A lower bound from overlapping impurity models for a C₁₄H₁₄ non-Kekulé diradical with one hexagon in the Hubbard model

The molecule is C₁₄H₁₄, with the SMILES [CH2]C(=C)C=CC1=C([CH2])C(=C)C=CC1=C. Its 14 carbons, numbered in that order, have one π orbital each, and the 14 bonds are 1–2–3, 4–5–6–7–8, 9–10, 11–12–13–14, 2–4, 6–13, 7–9 and 9–11. The Hamiltonian is H = −t Σ hᵢⱼ + U Σ nᵢ↑nᵢ↓, where hᵢⱼ = Σσ (c†ᵢσ cⱼσ + h.c.) hops along a bond. Here t = 1 and U = 2, so energies are in units of t.

We bound E₀, the lowest energy of this finite lattice model with 14 π electrons, by writing H as small impurity models plus free electrons.

Bounds are rounded outwards (lower ones down, upper ones up, after a tiny safety margin that can shift even round values). Gaps and their percentages come from the printed numbers.

The Hückel levels are ±2.348, ±1.869, ±1.547, ±1.345, ±0.786, ±0.418 and 0 (twice), so 14 free electrons leave an open shell, with two in the two orbitals at 0. The best determinant found, with Sᶻ = 1, gives −10.383 and a matrix-product state of bond dimension 320 gives E₀ ≤ −11.150. The difference, 0.767, serves as the correlation energy.

Let P be the spin-summed density matrix of free electrons at a temperature τ. For τ = 0.5, the best of seven tried for single atoms, the chemical potential is 0.00 and the occupations, each rounded from its full value, are 1.98, 1.95, 1.91, 1.87, 1.66, 1.40, 1.00 (×2), 0.60, 0.34, 0.13, 0.09, 0.05 and 0.02. In P, atom i is tied to just one other orbital, its bath fᵢ ∝ Σ Pᵢⱼcⱼ over j ≠ i. Since 2n↑n↓ = (n − 1)² + (n − 1), we take from H, for each atom, the two-orbital piece (nᵢ − 1)² − vΣσ(c†ᵢσfᵢσ + h.c.), with fᵢ normalized. What remains has no interaction, and the lowest energies of all the parts add up to a lower bound, although the fᵢ overlap. A piece's lowest energy is 0.5 − √(0.25 + 4v²). Below, fᵢ is row i of 100P, rounded and without its smallest entries, for the first of the equivalent atoms; v is tuned; and the slack is the piece's mean in the symmetry-averaged trial state less its bound.

atoms | fᵢ ∝ | v | energy ≥ | slack
1, 3 | 56c₂ − 10c₅ | 0.22 | −0.1661 | 0.105
2 | 56c₁ + 56c₃ + 46c₄ − 7c₆ | 0.96 | −1.4841 | 0.073
4 | 59c₅ + 46c₂ − 7c₇ − 7c₁₃ + 3c₁₁ | 0.37 | −0.3931 | 0.112
5 | 59c₄ + 51c₆ − 10c₁ − 10c₃ − 9c₈ − 9c₁₄ − 5c₁₂ − 4c₉ | 0.59 | −0.7816 | 0.058
6 | 51c₅ + 45c₇ + 44c₁₃ − 12c₁₁ − 7c₂ − 5c₁₀ | 0.42 | −0.4776 | 0.132
7 | 60c₈ + 45c₆ + 43c₉ − 12c₁₂ − 7c₄ − 5c₁₄ | 0.71 | −1.0055 | 0.069
8 | 60c₇ − 11c₁₀ − 9c₅ − 6c₁₁ − 5c₁₃ | 0.26 | −0.2214 | 0.089
9 | 59c₁₀ + 49c₁₁ + 43c₇ − 11c₁₃ − 4c₅ | 0.6 | −0.8001 | 0.069
10 | 59c₉ − 11c₈ − 9c₁₂ − 5c₆ + 4c₁₄ | 0.32 | −0.3122 | 0.067
11 | 60c₁₂ + 49c₉ − 12c₆ − 9c₁₄ − 6c₈ + 3c₄ | 0.47 | −0.5648 | 0.068
12 | 60c₁₁ + 49c₁₃ − 12c₇ − 9c₁₀ − 5c₅ | 0.41 | −0.4605 | 0.073
13 | 58c₁₄ + 49c₁₂ + 44c₆ − 11c₉ − 7c₄ − 5c₈ | 0.66 | −0.9116 | 0.070
14 | 58c₁₃ − 9c₅ − 9c₁₁ − 5c₇ + 4c₁₀ | 0.28 | −0.2508 | 0.094

The 14 pieces add up to at least −7.9955. H's one-body matrix less theirs has eigenvalues e = ±1.098, ±0.554, ±0.363, ±0.255, ±0.021, ±0.003 and 0 (twice), and the remainder is Σ e(n − 1) over those orbitals. With 14 electrons Σ e(n − 1) is at least −4.588, so E₀ ≥ −4.588 − 7.9955 = −12.5835. The 14 pieces' slacks add up to 1.184, which is 83% of the 1.4335 between this and the upper bound.

With P unrounded, τ sets how far the baths reach. A piece can also be a bond with its baths (orthogonalized to it and each other), any one-body terms and tuned shares of U. Each bound is found and verified in about 0.2 s for atoms and 0.9 s for bonds, and gaps are shares of the correlation energy.

τ | neighbours' share of Σ Pᵢⱼ², i ≠ j | E₀ ≥ from 14 atoms | gap | E₀ ≥ from 14 bonds | gap
0.1 | 88% | −12.821 | 218% | −11.711 | 73%
0.2 | 91% | −12.683 | 200% | −11.701 | 72%
0.3 | 93% | −12.573 | 186% | −11.675 | 68%
0.5 | 97% | −12.558 | 184% | −11.614 | 60%
0.7 | 98% | −12.667 | 198% | −11.591 | 57%
1 | 99% | −12.838 | 220% | −11.626 | 62%
2 | 99.9% | −13.069 | 250% | −11.737 | 77%

Without baths, the bounds and gaps are −16.626 (714%) for atoms, −14.810 (477%) for bonds, −13.275 (277%) for triples and −11.903 (98%) for connected sets of four. At best, −11.591 ≤ E₀ ≤ −11.150. At other U, the best of those temperatures give:

U | best determinant | E₀ ≤ | τ | E₀ ≥ from atoms | gap | τ | E₀ ≥ from bonds | gap
0.5 | −14.984 | −15.047 | 0.1 | −15.384 | 535% | 0.1 | −15.147 | 159%
1 | −13.365 | −13.610 | 0.2 | −14.315 | 288% | 0.1 | −13.845 | 96%
4 | −6.440 | −7.699 | 1 | −9.796 | 167% | 1 | −8.322 | 49%
8 | −3.426 | −4.416 | 2 | −6.311 | 191% | 2 | −4.944 | 53%